Bounds on the charge gap of benzophenone in the Pariser–Parr–Pople model

The molecule is C₁₃H₁₀O, with the SMILES O=C(c1ccccc1)c1ccccc1. Its 14 heavy atoms, numbered in that order, have one π orbital each, and the 15 bonds are 1–2–…–8, 9–10–11–12–13–14, 2–9, 3–8 and 9–14. The Hamiltonian is H = −t Σ hᵢⱼ + Σ εᵢnᵢ + U Σ nᵢ↑nᵢ↓ + Σ Vᵢⱼ(nᵢ − 1)(nⱼ − 1), where hᵢⱼ = Σσ (c†ᵢσ cⱼσ + h.c.) hops along a bond. Here t = 2.4 eV and U = 11.13 eV. The site energy εᵢ is −4 eV on oxygen 1, and 0 elsewhere. The geometry is idealized as flat, with bonds of 1.4 Å, regular rings, radial bonds from the rings and 120° angles in the chains; 1–2–3–8 and 1–2–9–10 are trans. The last sum has each pair of atoms once. At r Å apart, Vᵢⱼ is the Mataga–Nishimoto form U/(1 + Ur/14.4) rounded to 0.01 eV, which at the shortest distances gives 5.35 eV at 1.40 Å, 3.87 eV at 2.425 Å and 3.52 eV at 2.80 Å.

E(N) is the lowest energy of this finite lattice model with N π electrons and any spin. We bound Δ = E(15) + E(13) − 2E(14), the model's ionization energy less its electron affinity.

Bounds are rounded outwards (lower ones down, upper ones up). Differences and percentages come from the printed numbers.

The Hückel levels are −6.0448, −4.8000, −4.5648, −2.8780, −2.4000 (three times), 0.4996, 2.4000 (three times), 3.5299, 4.8000 and 5.4581 eV, so 14 free electrons close a shell below a gap of 2.8996 eV.

energy | N = 13 | N = 14 | N = 15 | second difference
free electrons | −48.5752 | −50.9752 | −50.4756 | 2.8996
best determinant found (upper bounds) | −30.381 | −29.110 | −21.408 | 6.431
matrix-product state (upper bounds) | −33.408 | −32.394 | −24.164 | 7.216

To prove Δ > 0, lower bounds on E(13) and E(15) must add up to more than 2×(−32.394) = −64.788 eV. For each N we minimize ⟨H⟩ over moments for which ⟨A†B⟩ is a positive semidefinite matrix and ⟨A†(Σnᵢ − N)⟩ = 0, averaging over the symmetry (3↔9, 4↔14, 5↔13, 6↔12, 7↔11, 8↔10), and verify the dual solution in interval arithmetic. For N = 13 and 15 every multiplet has a member with total Sᶻ = ½, so that is fixed too. Rung 0 draws A and B from 1, cᵢσ, nᵢ, nᵢ↑nᵢ↓, cᵢ↑cᵢ↓ and the spins Sᵢ, and each later rung adds a family, all together with adjoints, spin-rotated images and i ↔ j.

rung | added | most moments | seconds | E(13) ≥ | E(14) ≥ | E(15) ≥ | Δ ≥ | Δ ≤
0 | – | 643 | 1.4 | −48.827 | −49.156 | −39.785 | −23.824 | 40.740
1 | nᵢ↓cᵢ↑ on the 14 atoms | 925 | 2.3 | −39.226 | −36.874 | −29.176 | −3.614 | 16.176
2 | c†ᵢσ cⱼσ′ and cᵢσ cⱼσ′ on the 15 bonds | 2707 | 35 | −36.555 | −34.451 | −26.520 | 1.713 | 11.330
3 | Sᶻᵢcⱼ↑ + S⁻ᵢcⱼ↓ on the 15 bonds | 3785 | 55 | −35.669 | −33.577 | −25.729 | 3.390 | 9.582

Rung 2 is the first to prove Δ > 0. By the last, 14 electrons are favoured over both 13 and 15 for every chemical potential between −32.394 + 35.669 = 3.275 and −25.729 + 32.394 = 6.665 eV. From rung 3 on, the interaction provably widens the free gap of 2.8996 eV. The last brackets on the three energies are 2.261, 1.183 and 1.565 eV wide, which makes that on Δ 6.192 eV wide, or 86% of the trial states' |Δ|.

Rung 2 gives these bounds when it is told less about the sector.

rung 2 with | E(13) ≥ | E(14) ≥ | E(15) ≥ | Δ ≥ | Δ ≤
no condition on Sᶻ | −36.884 | −34.451 | −26.875 | 1.029 | 11.330
only ⟨Σnᵢ⟩ = N | −36.885 | −34.452 | −26.877 | 1.026 | 11.332

These are some of the last rung's uncertified moments, with the symmetry-averaged trial states' in brackets.

moment | N = 13 | N = 14 | N = 15
⟨n₁⟩ | 1.169 (1.068) | 1.347 (1.336) | 1.572 (1.676)
⟨n₂⟩ | 0.826 (0.762) | 0.824 (0.788) | 0.919 (0.986)
⟨n₃⟩ | 0.945 (0.956) | 0.999 (1.006) | 1.023 (1.003)
⟨n₄⟩ | 0.901 (0.917) | 0.965 (0.968) | 1.022 (1.007)
⟨n₅⟩ | 0.911 (0.947) | 0.989 (0.994) | 1.051 (1.032)
⟨n₆⟩ | 0.892 (0.875) | 0.984 (0.985) | 1.070 (1.061)
⟨n₇⟩ | 0.920 (0.952) | 0.993 (0.998) | 1.051 (1.033)
Σ⟨nᵢ↑nᵢ↓⟩ | 1.691 (1.913) | 2.296 (2.405) | 2.861 (3.057)